Casimir inequalities for the spin-(1, ½, ½, 1) Heisenberg orthogonal-dimer chain

Each cell n ∈ ℤ has spins aₙ, bₙ, cₙ and dₙ of lengths 1, ½, ½ and 1 (ħ = 1), and

H = Σₙ [aₙ·bₙ + aₙ·cₙ + bₙ·dₙ + cₙ·dₙ + bₙ·cₙ + dₙ·aₙ₊₁].

Bound the ground-state energy per cell, e, in exact rationals by adding angular momenta.

Bounds and percentage ranges are rounded outwards (lower ends down, upper ends up), but a fraction's decimal after ≈ is rounded to the nearest. The gap and percentages come from the printed bounds.

Averaged over n, let x = ⟨aₙ·bₙ + aₙ·cₙ + bₙ·dₙ + cₙ·dₙ⟩/4, y = ⟨bₙ·cₙ⟩ and z = ⟨dₙ·aₙ₊₁⟩, so that e = 4x + y + z. A block here is two groups of spins, with one coupling inside each and one between them. The pairs in a group of total length A add up to [A(A + 1) − Σs(s + 1)]/2, and groups of lengths A ≥ B have a scalar product in [−B(A + 1), AB]. A block's lowest level, averaged over its images under the lattice's symmetries, is a linear inequality on the means, and a linear program combines these.

Single bonds give x ≥ −1, y ≥ −3/4 and z ≥ −2, so e ≥ −4 − 3/4 − 2 = −27/4 = −6.75.

Blocks of three spins:
- b₁·(a₁ + d₁) ≥ −½×(2 + 1), so x ≥ −3/4 (the last optimum had −1).
- With b₁ + c₁ of length 0 or 1, a₁·(b₁ + c₁) + 2 b₁·c₁ is at least 0 − 3/2 = −3/2 or −2 + 1/2 = −3/2, so x + y ≥ −3/4 (was −7/4).
- d₁·(c₁ + a₂) ≥ −1×(3/2 + 1), so x + z ≥ −5/2 (was −3).
Then e = 2x + (x + y) + (x + z) ≥ −3/2 − 3/4 − 5/2 = −19/4 = −4.75. An optimal point is x = −3/4, y = 0, z = −7/4.

Blocks of four spins:
- With b₁ + c₁ of length 0 or 1, (a₁ + d₁)·(b₁ + c₁) + 3 b₁·c₁ is at least 0 − 9/4 = −9/4 or −3 + 3/4 = −9/4, so 4x + 3y ≥ −9/4 (was −3).
- d₁·(b₁ + c₁ + a₂) ≥ −1×(2 + 1), so 2x + z ≥ −3 (was −13/4).
Then e = (2/3)x + (1/3)(4x + 3y) + (2x + z) ≥ −1/2 − 3/4 − 3 = −17/4 = −4.25. An optimal point is x = −3/4, y = 1/4, z = −3/2. Such blocks of five or six gain nothing in x, y and z alone.

All two-group blocks of up to six among seven consecutive spins (ordered a₁, b₁, c₁, d₁, a₂, …), with 11 unknowns, stay at −17/4.

From above, take products of blocks in which two groups at full length are coupled to their least total spin. The projection theorem gives the moments, and a bond between blocks has their product. Periods of 1 and 2 cells were searched.
- Single spins, repeated every two cells: point a₁, d₁, b₂, c₂ up and b₁, c₁, a₂, d₂ down. Then x = −1/2, y = 1/4 and z = −1, so e ≤ −11/4 = −2.75.
- Pairs: nothing lower was found.
- Up to five spins, repeated every cell: couple c₁ + a₂ (spin 3/2) with d₁ + b₂ (spin 3/2) to a singlet, so that, for example, ⟨c₁·b₂⟩ = −5/12, ⟨d₁·a₂⟩ = −5/3 and ⟨c₁·d₁⟩ = −5/6. Then x = (−2×5/6 + 2×0)/4 = −5/12, y = 0 and z = −5/3, so e ≤ −10/3 ≈ −3.3333.

Numerically, locally translation-invariant density matrices on 9 spins certify e ≥ −4.003 (2 s for the best cluster tried), and a matrix-product state of bond dimension 32 certifies e ≤ −3.954 (0.9 s). The gap between the rational bounds −17/4 and −10/3 is 0.917, about 23% of |e| ≈ 3.954. By the numerical bounds, the rational lower bound's own error is 26 to 33% of that gap.

The matrix-product state has x = −0.701, y = 0.250 and z = −1.401 (uncertified). Its excess over −17/4 is the sum of each inequality's slack times its multiplier:

inequality | slack | multiplier | product
x ≥ −3/4 | 0.049 | 2/3 | 0.033
4x + 3y ≥ −9/4 | 0.196 | 1/3 | 0.065
2x + z ≥ −3 | 0.197 | 1 | 0.197

These products, from the rounded means, add up to 0.295.

With coupling J on the z bonds, e = 4x + y + Jz. The inequalities above give:

J | optimal x, y, z | e ≥
0 to 4/3 | −3/4, 1/4, −3/2 | −11/4 − (3/2)J
4/3 to 4 | −1/2, −1/12, −2 | −25/12 − 2J